Flux 0 or π in the spinless t–V model on a chain with four-rings, pentagons and six sites per cell

Spinless fermions move on an infinite one-dimensional lattice with sites A, B, C, D, E and F in each cell. Each cell's bonds, with the far end's cell offset in brackets, are of four types:
  α: A–C, D–E
  β: A–E
  γ: B–C, B–D, C–F, D–F
  δ: D–C(1)
Coordination numbers are 2 for A, B, E and F, and 4 for C and D.

  H = Σ_bonds [−t T_ij + V n_i n_j],

with T_ij = c†_i c_j + h.c. and n_i = c†_i c_i. Here t = 1 and V = 3. In a second model t has the opposite sign on A–C, in every cell. Which has the lower ground-state energy per site e, at n = 1/6, 1/3, 1/2, 2/3 and 5/6 fermions per site?

Bounds are rounded outwards (lower ones down, upper ones up). Gaps come from the printed numbers.

Only the product of signs around a ring matters. The mean diagonal element of the k-th power of the matrix −t_ij sums closed walks of k steps. For k = 2 to 7 it is 8/3, 0, 44/3, −10/3, 284/3 and −42 in the first model, and 8/3, 0, 44/3, 10/3, 284/3 and 42 in the second, so rings of five sites tell them apart.

Lower bounds come from Anderson's argument. In a symmetry-averaged state equivalent terms have equal means, so one cell of H − μ Σ n_i has the same mean as any cluster operator h with the same total coefficient for each type of term. That mean is at least the lowest level of h over all particle numbers. The equivalent sites are A ~ E, B ~ F and C ~ D. In the second model the symmetries may change signs of c, so within a type a hopping on a reversed bond counts with a minus sign. The coefficients are optimized on the sites A0 B0 C0 D0 E0 C1, and then on A0 B0 C0 D0 E0 F0 A1 B1 C1 D1 E1 F1 C2, in 2 s a point. Sites are named by position, so B1 is site B of cell 1. Upper bounds are from matrix-product states of bond dimension up to 56. The gap between the two is given relative to the energy that the upper bound gains over uncorrelated sites, filled at random.

For the first model at n = 1/2, with sites numbered from 1 as listed, the coefficients on six sites, at μ = 3.18, round to
  h = −0.89 T_13 − 1.11 T_45 − T_15 − 1.55 T_23 − 2.45 T_24 − T_46 + 2.58 n_1 n_3 + 3.42 n_4 n_5 + 3 n_1 n_5 + 6.28 n_2 n_3 + 5.72 n_2 n_4 + 3 n_4 n_6 − 3.11 n_1 − 3.25 n_5 − 6.36 n_2 − 4.09 n_3 − 2.56 n_4 + 0.29 n_6.
With 0, 1, 2, … fermions the lowest levels are about 0.00, −8.15, −12.068, −12.065, −11.08, −6.14, 4.92. The proved minimum gives e ≥ [−12.0678 + 3.18 × 3]/6 = −0.4213. A separate certificate, not shown, has less rounded coefficients, and its own minimum over all particle numbers gives −0.4212.

For the second, the coefficients on six sites, at μ = 3.8, round to
  h = 0.59 T_13 − 1.41 T_45 − T_15 − 1.33 T_23 − 2.67 T_24 − T_46 + 2.51 n_1 n_3 + 3.49 n_4 n_5 + 3 n_1 n_5 + 5.5 n_2 n_3 + 6.5 n_2 n_4 + 3 n_4 n_6 − 3.76 n_1 − 3.84 n_5 − 7.6 n_2 − 5.32 n_3 − 2.29 n_4 + 0.01 n_6.
The levels are about 0.00, −9.17, −13.933, −13.931, −13.70, −10.79, 1.20. The proved minimum gives e ≥ [−13.9328 + 3.8 × 3]/6 ≥ −0.4222. A separate certificate with less rounded coefficients gives −0.4219.

The table's other lower bounds, including all those on 13 sites, come from separate certificates that are not shown. Unless stated otherwise, what follows uses the better lower bound in each row.
n | model | lower bound, 6 sites | lower bound, 13 sites | upper bound | uncorrelated sites | gap
1/6 | first | −0.4646 | −0.4069 | −0.4004 | 0.1111 | 1.3%
1/6 | second | −0.4405 | −0.3849 | −0.3779 | 0.1111 | 1.4%
1/3 | first | −0.5599 | −0.4432 | −0.4396 | 0.4444 | 0.41%
1/3 | second | −0.6068 | −0.5109 | −0.5092 | 0.4444 | 0.18%
1/2 | first | −0.4212 | −0.3193 | −0.3189 | 1.0000 | 0.030%
1/2 | second | −0.4219 | −0.3363 | −0.3360 | 1.0000 | 0.022%
2/3 | first | 0.2713 | 0.2981 | 0.2985 | 1.7778 | 0.027%
2/3 | second | 0.2822 | 0.3074 | 0.3077 | 1.7778 | 0.020%
5/6 | first | 1.7626 | 1.7705 | 1.7710 | 2.7778 | 0.050%
5/6 | second | 1.7614 | 1.7703 | 1.7708 | 2.7778 | 0.050%

The second energy minus the first lies, at
  n = 1/6: between −0.3849 + 0.4004 = 0.0155 and −0.3779 + 0.4069 = 0.029, so the first model is lower.
  n = 1/3: between −0.5109 + 0.4396 = −0.0713 and −0.5092 + 0.4432 = −0.066, so the second model is lower.
  n = 1/2: between −0.3363 + 0.3189 = −0.0174 and −0.3360 + 0.3193 = −0.0167, so the second model is lower.
  n = 2/3: between 0.3074 − 0.2985 = 0.0089 and 0.3077 − 0.2981 = 0.0096, so the first model is lower.
  n = 5/6: between 1.7703 − 1.7710 = −0.0007 and 1.7708 − 1.7705 = 0.0003, so these bounds do not decide. The trial energies differ by −0.0002.
The 6-site bounds decide none of these. By continuity the two energies cross between n = 1/6 and 1/3, and between n = 1/2 and 2/3.